A sum of squares for the transverse-field Ising model on the complete bipartite graph of 3 + 3 sites

Each site has a spin ½ with Pauli matrices X, Y, Z, and a string is a product of these. Enclose the lowest eigenvalue E₀ of
  H = Z₁Z₄ + Z₁Z₅ + Z₁Z₆ + Z₂Z₄ + Z₂Z₅ + Z₂Z₆ + Z₃Z₄ + Z₃Z₅ + Z₃Z₆ − X₁ − X₂ − X₃ − X₄ − X₅ − X₆

Bounds are rounded outwards (lower ones down, upper ones up). Percentages come from the rounded numbers as printed.

Giving each term its own lowest eigenvalue, E₀ ≥ −15. The aim is to write the energy as a constant plus squares A†A, whose means cannot be negative. H is unchanged by the site permutations (1 4 2 5 3 6) and (1 2). Average the ground state over the group that these generate, and write ≃ between operators that then have equal means. Then H ≃ 9Z₁Z₄ − 6X₁. In A†A, two strings with real coefficients leave a cross term only if they commute, and a relative factor i reverses that. Take
  A₁ = 10 − Z₁Z₄ + 10Z₁Z₆ + 2Z₃Z₅ − 2X₅ − 7iZ₁Y₆ + iZ₃Y₆ + 3Z₁Z₂ + 3Z₁Z₃ − Z₂Z₃ − 3Z₅Z₆
    A₁†A₁ = 287 − 20Z₁Z₄ + 200Z₁Z₆ + 40Z₃Z₅ − 40X₅ + 54Z₁Z₂ + 40Z₁Z₃ − 2Z₂Z₃ − 60Z₅Z₆ − 20Z₄Z₆ − 4Z₁Z₃Z₄Z₅ + 4Z₁Z₄X₅ − 6Z₂Z₄ − 6Z₃Z₄ + 2Z₁Z₂Z₃Z₄ + 6Z₁Z₄Z₅Z₆ + 22Z₁Z₃Z₅Z₆ − 40Z₁X₅Z₆ − 140X₆ + 20Z₁Z₃X₆ + 60Z₂Z₆ + 48Z₃Z₆ − 20Z₁Z₂Z₃Z₆ − 48Z₁Z₅ + 12Z₁Z₂Z₃Z₅ − 4Z₂Z₅ − 12Z₁Z₂X₅ − 12Z₁Z₃X₅ + 4Z₂Z₃X₅ + 42Z₁Z₅X₆ − 6Z₃Z₅X₆ − 18Z₁Z₂Z₅Z₆ + 6Z₂Z₃Z₅Z₆ ≃ 287 + 264Z₁Z₄ − 180X₁ + 12Z₁Z₂ + 6Z₁Z₂Z₄Z₅
Let W = A₁†A₁, and compare it with the energy term by term:
operator | coefficient in W | in 30H
Z₁Z₄ | 264 | 270
X₁ | −180 | −180
Z₁Z₂ | 12 | 0
Z₁Z₂Z₄Z₅ | 6 | 0
1 | 287 | 0
So 30H ≃ W − 287 + 6Z₁Z₄ − 12Z₁Z₂ − 6Z₁Z₂Z₄Z₅. As ⟨W⟩ ≥ 0 and no string's mean exceeds 1 in size, E₀ ≥ (−287 − 6 − 12 − 6)/30 = −311/30 ≥ −10.3667.

For an upper bound, take these blocks side by side (unnormalized, with Z = 1 on ↑):
  |↑↑⟩ + 6|↑↓⟩ + |↓↓⟩ on sites 1 and 6, with ⟨X₁⟩ = ⟨X₆⟩ = 6/19, ⟨Z₁⟩ = 18/19, ⟨Z₆⟩ = −18/19, ⟨Z₁Z₆⟩ = −17/19
  |↑↑⟩ + 6|↑↓⟩ + |↓↓⟩ on sites 2 and 5, with ⟨X₂⟩ = ⟨X₅⟩ = 6/19, ⟨Z₂⟩ = 18/19, ⟨Z₅⟩ = −18/19, ⟨Z₂Z₅⟩ = −17/19
  |↑↑⟩ + 6|↑↓⟩ + |↓↓⟩ on sites 3 and 4, with ⟨X₃⟩ = ⟨X₄⟩ = 6/19, ⟨Z₃⟩ = 18/19, ⟨Z₄⟩ = −18/19, ⟨Z₃Z₄⟩ = −17/19
A term's mean is the product of its parts' means in the blocks. This gives ⟨H⟩ = (18/19)·(−18/19) + (18/19)·(−18/19) − 17/19 + (18/19)·(−18/19) − 17/19 + (18/19)·(−18/19) − 17/19 + (18/19)·(−18/19) + (18/19)·(−18/19) − 6/19 − 6/19 − 6/19 − 6/19 − 6/19 − 6/19 = −3597/361 ≤ −9.9639.

Hence −10.3667 ≤ E₀ ≤ −9.9639, a gap of 4.0% of the trial energy's depth below the spectrum's mean (at 0). Numerically (uncertified) E₀ ≈ −10.0330, so the lower bound has 83% of the slack.